H₂⁺ at a bond length of 2 in a spheroidal cavity and in an electric field: finding a lower bound with a short, complete proof

An electron moves around two fixed nuclei on the z axis: A, of charge 1, at z = −1, and B, of charge 1, at z = 1. Its distances are a from A and b from B. An electric field of 0.3 is parallel to z. A hard wall confines it to a + b ≤ 4. E is the ground-state energy. In atomic units, without the constant Coulomb energy between A and B,
  H = −∇²/2 + V, with V = −1/a − 1/b + 3z/10.
A large variational calculation gives a computed E, which guides the searches but is not used in the proofs. The task is to prove a lower bound without a basis set, and to find an upper bound.

Use the prolate spheroidal coordinates λ = (a + b)/2 and μ = (a − b)/2, and let p = λ² − μ², so that 1 ≤ λ ≤ 2, −1 ≤ μ ≤ 1 and V = 3λμ/10 − 2λ/p. The lowest state is unique and has no nodes, so it is a function of λ and μ. With Δ = ∇²,
  |∇λ|² = (λ² − 1)/p, |∇μ|² = (1 − μ²)/p, ∇λ·∇μ = 0, Δλ = 2λ/p, Δμ = −2μ/p.

The local energy of φ = exp(−S) is
  W = Hφ/φ = V + ΔS/2 − |∇S|²/2.
For any state ψ of this form, integration by parts gives ⟨ψ|H − W|ψ⟩ = ∫|∇ψ − ψ∇φ/φ|²/2 ≥ 0, so E ≥ inf W (Barta's inequality). Here S must be finite inside the region. It may have cusps, but no kink across a surface, which would add a delta function to W. To be checked by hand, the proof must be short, so allow at most 40 terms in the numerator of W minus a constant, as one fraction in λ and μ. Limits are for ε → 0⁺. Proved bounds are rounded outwards.

A beam search adds simple terms to S one at a time, within that limit, with constants sized from the variational calculation. At each step it keeps up to three forms of S, judged by their gap to the computed E and the length of the numerator, and in all it tries about 120. The steps below retrace the start of the winning form, and show in hindsight that all but the last fall short of the final bound. Each new term is compared with others that are picked afterwards, from those that do clearly worse, or from the best few of those that are too long for the search.

Start with S = αλ + βμ + γ ln(2 − λ), for which
  W = −β²(1 − μ²)/(2p) + (α − 2)λ/p − βμ/p + 3λμ/10 − γλ/(p(2 − λ)) − γ(λ² − 1)/(2p(2 − λ)²) − (α − γ/(2 − λ))²(λ² − 1)/(2p).
A search over simple configurations finds a few that bound inf W from above.
  At λ = 1 + ε, μ = 1 (at B), εW tends to C₁ = α/2 − β/2 − γ/2 − 1, which must not be negative.
  At λ = 1, μ = ε − 1 (at A), εW tends to C₂ = α/2 + β/2 − γ/2 − 1, which must not be negative.
  At λ = 1.6, μ = −1 (on the axis, 0.60 from A), W is W₁ = −α²/2 + 5αγ/2 − 25γ²/8 + 40α/39 + 25β/39 − 1775γ/312 − 2468/975.
So inf W ≤ W₁ + 425C₁/156 + 75C₂/52 = −α²/2 + 5αγ/2 − 25γ²/8 + 485α/156 − 2425γ/312 − 13061/1950, which is concave. Whatever the coefficients, that is at most −1.8.

Some candidates for a term δf, with all the coefficients optimized (computed):
  f | terms in the numerator | best δ | inf W
  ln(1 + λ²μ²) | 45 | −0.27 | −1.15
  μ²/(0.5 + μ²) | 61 | −0.51 | −1.25
  μ² | 21 | −0.27 | −0.72
  ln(λ) | 19 | 0.82 | −1.57
Another candidate within the limit, ln(3 − μ), does better at this step. But the winning form has f = μ², for which Δf = 2(1 − 3μ²)/p, so that S = αλ + βμ + γ ln(2 − λ) + δμ².
The winning form has three more terms, μ³, μ/λ and ln(λ), which raise inf W to about −0.586 (computed). But no short proof is found beyond this step, so stop here.
This step's optimum has α ≈ 0.632, β ≈ 0.170, γ ≈ −0.999 and δ ≈ −0.270. To leave room to round the coefficients, aim for E ≥ −0.74. No short proof of that is found, so settle for E ≥ −0.8. The best bound proved along the way is E ≥ −0.69, with S = 3λ/5 + μ/5 − ln(2 − λ) − μ²/4 − μ³/20, but its proof is not short enough to check by hand.

Round the coefficients to fractions one at a time, optimizing the rest again. Repeat with larger denominators, and keep the shortest proof found. With S = 3λ/5 + μ/10 − ln(2 − λ) − μ²/4,
  ∂S/∂λ = 3/5 + 1/(2 − λ) = (11 − 3λ)/(5(2 − λ))
  ∂S/∂μ = 1/10 − μ/2
  ΔS = (−0.1(5 − 12λ + 2μ − 15μ²) + 2λ/(2 − λ) + (λ² − 1)/(2 − λ)²)/p
Multiply W + 0.8 by D = 200(2 − λ)²(λ² − μ²), which is positive, one part at a time:
  D(V + 0.8) = −1600λ + 2240λ² − 640μ² − 1040λ³ + 640λμ² + 160λ⁴ + 240λ³μ − 160λ²μ² − 240λμ³ − 240λ⁴μ + 240λ²μ³ + 60λ⁵μ − 60λ³μ³
  DΔS/2 = −300 + 1080λ − 80μ − 630λ² + 80λμ + 600μ² + 120λ³ − 20λ²μ − 600λμ² + 150λ²μ²
  D|∇S|²/2 = 4(11 − 3λ)²(λ² − 1) + (1 − 5μ)²(1 − μ²)(2 − λ)²
    = −480 + 260λ − 40μ + 449λ² + 40λμ + 96μ² − 264λ³ − 10λ²μ − 96λμ² + 40μ³ + 36λ⁴ + 24λ²μ² − 40λμ³ − 100μ⁴ + 10λ²μ³ + 100λμ⁴ − 25λ²μ⁴
  N = D(W + 0.8) = 180 − 780λ − 40μ + 1161λ² + 40λμ − 136μ² − 656λ³ − 10λ²μ + 136λμ² − 40μ³ + 124λ⁴ + 240λ³μ − 34λ²μ² − 200λμ³ + 100μ⁴ − 240λ⁴μ + 230λ²μ³ − 100λμ⁴ + 60λ⁵μ − 60λ³μ³ + 25λ²μ⁴
Put λ = 2 − w and μ = 2v − 1, with 0 ≤ v ≤ 1 and 0 ≤ w ≤ 1. Then
  N = 4wN₁
  N₁ = 10 − 37w + 24vw + 81w² + 506v²w − 270vw² − 59w³ − 460v³w − 180v²w² + 180vw³ + 15w⁴ + 100v⁴w + 120v³w² − 30vw⁴
    = 10(1 − w)⁴ + w(1 − w)³N₂ + 6w²(1 − w)²N₃ + 2w³(1 − w)N₄ + 2w⁴N₅
  N₂ = 3 + 24v + 506v² − 460v³ + 100v⁴ = 460v²(1 − v) + 3 + 24v + 46v² + 100v⁴
  N₃ = 5 − 33v + 223v² − 210v³ + 50v⁴ = (2 − 8v + 7v²)² + (1 + 98v²)(1 − v) + 33v² + v⁴
  N₄ = 16 − 144v + 579v² − 570v³ + 150v⁴ = 15(1 − 5v + 4v²)² + 30v²(1 − v)(2 + 3v) + 1 + 6v + 24v²
  N₅ = 5 − 48v + 163v² − 170v³ + 50v⁴ = 4(1 − 5v + 4v²)² + (1 − 4v)²(1 − v) + v(1 + 8v + 14v²)(1 − v)
In the final forms, every term is a product of squares and of factors that are nonnegative in the allowed ranges, so W ≥ −0.8 everywhere, and E ≥ −0.8.

For an upper bound, try ψ = P, with P equal to (2 − λ) times a polynomial. With the parameters optimized (computed), a constant polynomial gives −0.395.
For one more term in it, 10 candidates are tried. The best, and a few of those that do clearly worse, would give:
  λμ: −0.429
  λμ²: −0.396
  λ: −0.501
  λ³: −0.488
Keep λ.
The other nine are tried for the next term, and are listed in the same way:
  μ²: −0.507
  λμ: −0.529
  μ: −0.539
Keep μ.

Take S = 0 and P = (2 − λ)(6 − 2λ − μ). By the variational principle E ≤ ⟨WP² + |∇P|²/2⟩/⟨P²⟩, where ⟨X⟩ is the mean of X over the allowed region. Here
  W = V + ΔS/2 − |∇S|²/2 = (3λμp − 20λ)/(10p)
  P² = 144 − 240λ − 48μ + 148λ² + 64λμ + 4μ² − 40λ³ − 28λ²μ − 4λμ² + 4λ⁴ + 4λ³μ + λ²μ²
  |∇P|²/2 = −(96 − 76λ − 20μ − 85λ² + 8λμ + 5μ² + 80λ³ + 20λ²μ − 4λμ² − 16λ⁴ − 8λ³μ)/(2p)
The volume element is proportional to λ² − μ², with μ from −1 to 1 and λ from 1 to 2. Every integrand is then a polynomial.
With the exact means, ⟨P²⟩ = 103/42 and ⟨WP² + |∇P|²/2⟩ ≈ −1.318, which proves E ≤ −0.537.

Together, −0.8 ≤ E ≤ −0.537, a window of 0.263.